Electrons at fillings 1/7, 1/3 and 3/7 of graphene's N = 3 Landau level, with softened Coulomb repulsion

Spin-polarized electrons on the infinite plane are confined to graphene's N = 3 Landau level, with ν particles per flux quantum. Lengths are in magnetic lengths ℓ, and energies in e²/ℓ. The Coulomb law is softened over a length 1. The pair potential is v(r) = 1/√(r² + 1), with transform v̂(k) = 2π exp(−k)/k. The level's form factor is F = 1 − (5/4)x + (1/4)x² − (1/96)x³, with x = k². We bound ε, the least interaction energy per particle less the uniform mean field, in this projected model.

Bounds are rounded outwards: lower ones and their terms down, and upper ones (the trial states' energies) up. Gaps and percentages come from the printed numbers.

The guiding centres Rⱼ have a structure factor s = ⟨|Σⱼ exp(ik·Rⱼ)|²⟩/N ≥ 0, averaged over angles and without the mean density's peak. Write x = k² and [f] = ∫s f exp(−x/2) dx. A particle has on average aₘ = 2ν − 2(−1)ᵐ + [Lₘ] ≥ 0 partners of relative angular momentum m, with Laguerre's Lₘ(x). The statistics make aₘ = 0 for even m. With U = (1 − (5/4)x + (1/4)x² − (1/96)x³)² v̂/(4π), ε = ε₀ + [U]/2, where ε₀ = −½∫U exp(−x/2) dx = −0.19118, rounded down. Since s ≥ 0, any W ≤ U has [W] ≤ [U]. A certificate is a W whose moment the constraints bound from below. Interval arithmetic proves each inequality for all x > 0.

Those are the pair constraints. For three-fermion operators O, ⟨O†O + OO†⟩ ≥ 0 gives matrix conditions on the same unknowns. T2 is for a pair with odd m and a hole with angular momentum j about it, up to some m + j. Its diagonal is aₘ/4 + [ψ] ≥ 1, where ψ = 2(i!/(i + l)!) xˡ Lᵢ⁽ˡ⁾(x)² exp(−x/2), i = min(m, j) and l = |m − j|. T1 is for three particles, up to some total angular momentum, and starts with 3a₁ + a₃ ≥ 16 − 16/(3ν).

ν = 1/7.
W = 0.0104L₀ + 0.0017L₂ + 0.0043L₃ + 0.0056L₄ + 0.0054L₅ + 0.0032L₆ + 0.0014L₇ = 0.032 − 0.0947x + 0.1796x²/2 − 0.1937x³/6 + 0.1296x⁴/24 − 0.054x⁵/120 + 0.013x⁶/720 − 0.0014x⁷/5040 ≤ U

x | 0.5 | 1 | 2 | 4.1 | 7 | 9.7 | 15
U | 0.06634 | 0.00002 | 0.02925 | 0.01337 | 0.01152 | 0.05956 | 0.03002
W | 0.00339 | −0.00022 | 0.01665 | 0.01318 | −0.00618 | 0.05672 | −0.2804

So [W] = 0.0196 − 0.064ν + 0.0043a₃ + 0.0054a₅ + 0.0014a₇, and ε ≥ −0.19118 + 0.00522 = −0.18596.

ν = 1/3.
W = 0.00363L₀ + 0.00127L₂ + 0.00115L₃ + 0.0018L₄ + 0.00177L₅ + 0.00098L₆ + 0.0003L₇ = 0.0109 − 0.03002x + 0.05422x²/2 − 0.05615x³/6 + 0.03585x⁴/24 − 0.01395x⁵/120 + 0.00308x⁶/720 − 0.0003x⁷/5040 ≤ U

x | 0.5 | 1 | 2 | 4 | 5.5 | 7 | 11.6 | 15
U | 0.06634 | 0.00002 | 0.02925 | 0.01504 | 0.00004 | 0.01152 | 0.07335 | 0.03002
W | 0.00159 | 0.00001 | 0.00488 | 0.00555 | 0.00003 | 0.00618 | 0.07325 | −0.02391

So [W] = 0.00892 − 0.0218ν + 0.00115a₃ + 0.00177a₅ + 0.0003a₇, and ε ≥ −0.19118 + 0.00082 = −0.19036.

ν = 3/7. Use T2 for m = 3 and j = 2, with ψ = (2/3)x(3 − 3x + (1/2)x²)² exp(−x/2). The optimum with pair constraints alone violates it, with a₃/4 + [ψ] = 0.848.
W = 0.00061L₀ − 0.00073L₂ + 0.0013L₃ + 0.00087L₄ + 0.00032L₅ + 0.00008L₆ + 0.00001L₇ + 0.0052ψ = 0.00246 − 0.00807x + 0.013x²/2 − 0.00993x³/6 + 0.00402x⁴/24 − 0.00101x⁵/120 + 0.00015x⁶/720 − 0.00001x⁷/5040 + 0.0052ψ ≤ U

x | 0.5 | 1 | 2 | 4 | 7.2 | 10 | 15.3
U | 0.06634 | 0.00002 | 0.02925 | 0.01504 | 0.01463 | 0.06363 | 0.02441
W | 0.00342 | −0.00008 | 0.00405 | 0.00522 | 0.01445 | 0.06215 | 0.01695

So [W] = 0.0036 − 0.00492ν + 0.00032a₅ + 0.00001a₇ + 0.0052(a₃/4 + [ψ] − 1), and ε ≥ −0.19118 + 0.00074 = −0.19044.

Upper bounds come from Hartree–Fock states. Uniform occupation gives νε₀, and each density wave adds its direct energy less its exchange.

State | ν = 1/7 | ν = 1/3 | ν = 3/7
uniform occupation | −0.0273 | −0.0637 | −0.0819
stripes | −0.1516 (period 7.1) | −0.1720 (period 6.6) | −0.1763 (period 6.6)
triangular Wigner crystal | −0.1733 | −0.1690 | −0.1723
triangular crystal of 2-particle bubbles | −0.1528 | −0.1763 | −0.1744
triangular crystal of 3-particle bubbles | −0.1077 | −0.1772 | −0.1789
triangular crystal of 4-particle bubbles | – | −0.1673 | −0.1775
triangular crystal of 5-particle bubbles | – | −0.1507 | −0.1712

Optimized lower bounds follow, first from the pair constraints up to a given m, and last with one group of them left out.

Constraints | ν = 1/7 | ν = 1/3 | ν = 3/7 | Time
s ≥ 0 alone | −0.1912 | −0.1912 | −0.1912 | –
m ≤ 1 | −0.1912 | −0.1912 | −0.1912 | 0.1 s
m ≤ 3 | −0.1912 | −0.1912 | −0.1912 | 0.1 s
m ≤ 5 | −0.1902 | −0.1910 | −0.1911 | 0.09 s
m ≤ 7 | −0.1857 | −0.1904 | −0.1909 | 0.1 s
m ≤ 11 | −0.1834 | −0.1903 | −0.1908 | 0.2 s
m ≤ 15 | −0.1834 | −0.1903 | −0.1907 | 0.2 s
m ≤ 19 | −0.1833 | −0.1903 | −0.1907 | 0.2 s
pairs and T1 to 15 | −0.1833 | −0.1903 | −0.1894 | 0.3 s
pairs and T2 to 4 | −0.1833 | −0.1899 | −0.1907 | 0.2 s
pairs and T2 to 10 | −0.1833 | −0.1880 | −0.1885 | 0.5 s
pairs and T1 to 15 and T2 to 16 | −0.1831 | −0.1876 | −0.1881 | 1.8 s
m ≤ 19 without the statistics' zeros | −0.1834 | −0.1903 | −0.1908 | –
m ≤ 19 without aₘ ≥ 0 | −0.1912 | −0.1912 | −0.1912 | –

With gaps relative to the best trial state's gain over uniform occupation:
At ν = 1/7, −0.1831 ≤ ε ≤ −0.1733 (6.7%); T1 and T2 close 2.0% of the gap that pairs leave.
At ν = 1/3, −0.1876 ≤ ε ≤ −0.1772 (9.2%); T1 and T2 close 21% of the gap that pairs leave.
At ν = 3/7, −0.1881 ≤ ε ≤ −0.1789 (9.5%); T1 and T2 close 22% of the gap that pairs leave.

The first amplitudes at the relaxations' optima are uncertified, and 0 means under 0.0005.

m | 1 | 3 | 5 | 7
pseudopotential Vₘ | 0.305 | 0.264 | 0.231 | 0.199
ν = 1/7: aₘ with pair constraints | 0 | 0 | 0 | 0
with T1 and T2 | 0 | 0 | 0 | 0
in the best trial state | 0 | 0.01 | 0.10 | 0.39
ν = 1/3: aₘ with pair constraints | 1.65 | 0 | 0 | 0
with T1 and T2 | 1.39 | 0.26 | 0.32 | 1.16
in the best trial state | 1.51 | 0.60 | 0.45 | 0.94
ν = 3/7: aₘ with pair constraints | 1.98 | 0.75 | 0 | 1.38
with T1 and T2 | 1.77 | 0.79 | 0.85 | 1.57
in the best trial state | 1.57 | 1.04 | 1.22 | 1.71